Rydberg blockade on a 5×5 array, at detuning Δ = 0

25 atoms sit on a square grid of spacing 1:
  1  2  3  4  5
  6  7  8  9 10
 11 12 13 14 15
 16 17 18 19 20
 21 22 23 24 25
A radius of 1.2 blockades 40 pairs. No such pair may be doubly excited. In units of half the Rabi frequency, H = −Σ σˣᵢ − Δk on the allowed configurations, where k counts excited atoms and Δ = 0. Bound the lowest energy E₀.

Bounds, including those on Hψ/ψ, ⟨k⟩ and the cliques' levels, are rounded outwards (lower ones down, upper ones up). Widths come from the printed bounds.

Keeping the blockade only inside the cliques {1}, {2,3}, {4,5}, {6,11}, {7,12}, {8,13}, {9,14}, {10,15}, {16,21}, {17,22}, {18,23}, {19,20}, {24,25} enlarges the space, which can only lower the energy. Each clique is then a superatom whose drive grows as √size, with lowest level −√2 > −1.415 and −√1 = −1, so E₀ ≥ −12×1.415 − 1 = −17.98.

Off-diagonal elements are ≤ 0, so E₀ ≥ min Hψ/ψ for any ψ > 0 (Barta). The N(k) configurations with k excitations leave at most F(k) atoms free to be excited. Take ψ = 0.72ᵏ. Then Hψ/ψ (last column) is lowest for an excited set that leaves the most free:
k | N | F | −k/0.72 − 0.72F ≥
0 | 1 | 25 | −18
1 | 25 | 22 | −17.23
2 | 260 | 19 | −16.46
3 | 1474 | 17 | −16.41
4 | 5024 | 15 | −16.36
5 | 10,741 | 13 | −16.31
6 | 14,650 | 11 | −16.26
7 | 12,798 | 9 | −16.21
8 | 7157 | 7 | −16.16
9 | 2578 | 6 | −16.82
10 | 618 | 4 | −16.77
11 | 106 | 2 | −16.72
12 | 14 | 1 | −17.39
13 | 1 | 0 | −18.06
So this ψ gives E₀ ≥ −18.06. From above, ψ = 0.6ᵏ weights the rows by N×0.36ᵏ, mostly k = 1 (2.9%), k = 2 (11.0%), k = 3 (22.5%), k = 4 (27.6%), k = 5 (21.2%), k = 6 (10.4%) and k = 7 (3.3%). The unrounded weights give ⟨k⟩ ≥ 4.003, so E₀ ≤ −(2/0.6)⟨k⟩ ≤ −13.34.

Now let ψ be any function of k. Barta gives E₀ ≥ −16.31 if every ratio r(k) = ψ(k+1)/ψ(k) has F(k)r(k) ≤ 16.31 − k/r(k−1). Rounding each down:
  r(0) = 16.31/25 → 0.6524
  r(1) = (16.31 − 1/0.6524)/22 → 0.67169
  r(2) = (16.31 − 2/0.67169)/19 → 0.7017
  r(3) = (16.31 − 3/0.7017)/17 → 0.70792
  r(4) = (16.31 − 4/0.70792)/15 → 0.71064
  r(5) = (16.31 − 5/0.71064)/13 → 0.71339
  r(6) = (16.31 − 6/0.71339)/11 → 0.71813
  r(7) = (16.31 − 7/0.71813)/9 → 0.72916
  r(8) = (16.31 − 8/0.72916)/7 → 0.76263
  r(9) = (16.31 − 9/0.76263)/6 → 0.75145
  r(10) = (16.31 − 10/0.75145)/4 → 0.75059
  r(11) = (16.31 − 11/0.75059)/2 → 0.82743
  r(12) = (16.31 − 12/0.82743)/1 → 1.80726
and finally 16.31 − 13/1.80726 ≈ 9.1 ≥ 0. This is a tridiagonal eigenproblem with squared off-diagonals (k+1)F(k) = 25, 44, 57, 68, 75, 78, 77, 72, 63, 60, 44, 24, 13. Rayleigh's upper bound replaces F(k) by its mean (k+1)N(k+1)/N(k), giving 25, 2²×260/25 ≈ 41.6, 3²×1474/260 ≈ 51.0, 4²×5024/1474 ≈ 54.5, 5²×10741/5024 ≈ 53.4, 6²×14650/10741 ≈ 49.1, 7²×12798/14650 ≈ 42.8, 8²×7157/12798 ≈ 35.8, 9²×2578/7157 ≈ 29.2, 10²×618/2578 ≈ 24.0, 11²×106/618 ≈ 20.8, 12²×14/106 ≈ 19.0, 13²×1/14 ≈ 12.1.

Or each excited atom brings its own factor:
atoms | neighbours | factor | true occupation ≈
1, 5, 21, 25 | 1: {2,6} | 0.73 | 0.35
2, 4, 6, 10, 16, 20, 22, 24 | 2: {1,3,7} | 0.68 | 0.08
3, 11, 15, 23 | 3: {2,4,8} | 0.73 | 0.31
7, 9, 17, 19 | 7: {2,6,8,12} | 0.73 | 0.29
8, 12, 14, 18 | 8: {3,7,9,13} | 0.68 | 0.06
13 | 13: {8,12,14,18} | 0.73 | 0.31
Of the 55,447 configurations, none is worse than the first of these three:
  {1,3,5,7,9,11,13,15,17,19,21,23,25} excited, none free: −13/0.73 ≥ −17.809
  none excited, all free: −13×0.73 − 12×0.68 ≥ −17.650
  {2,4,6,8,10,12,14,16,18,20,22,24} excited, none free: −12/0.68 ≥ −17.648
So E₀ ≥ −17.809, against −18.06 with one factor.

Barta's and Rayleigh's bounds, each optimized separately, with parameters counted after symmetry and widths relative to the 13.6929 that driving provably gains:
  ψ(k), from the two tridiagonal eigenvalues (13 parameters): [−16.3097, −13.3768], 21%
  a factor per excited atom (6 parameters, 0.2 s): [−17.6919, −13.5848], 30%
  × a function of k (18 parameters, 0.5 s): [−16.0619, −13.6009], 18%
  × a factor per free atom (24 parameters, 0.7 s): [−14.2741, −13.6717], 4.4%
  × pair factors at distance 2 in the blockade graph (35 parameters, 1 s): [−14.0586, −13.6746], 2.8%
  eigenvector (all 55,447 configurations, 0.2 s): [−13.6930, −13.6929]

Eigenvectors also give E₀ ≥ −12.5749 at Δ = −0.25 and −15.104 at 0.25. By concavity in Δ, the ground state's ⟨k⟩ lies between 4(13.6929 − 12.5749) = 4.472 and 4(15.104 − 13.6929) = 5.6444.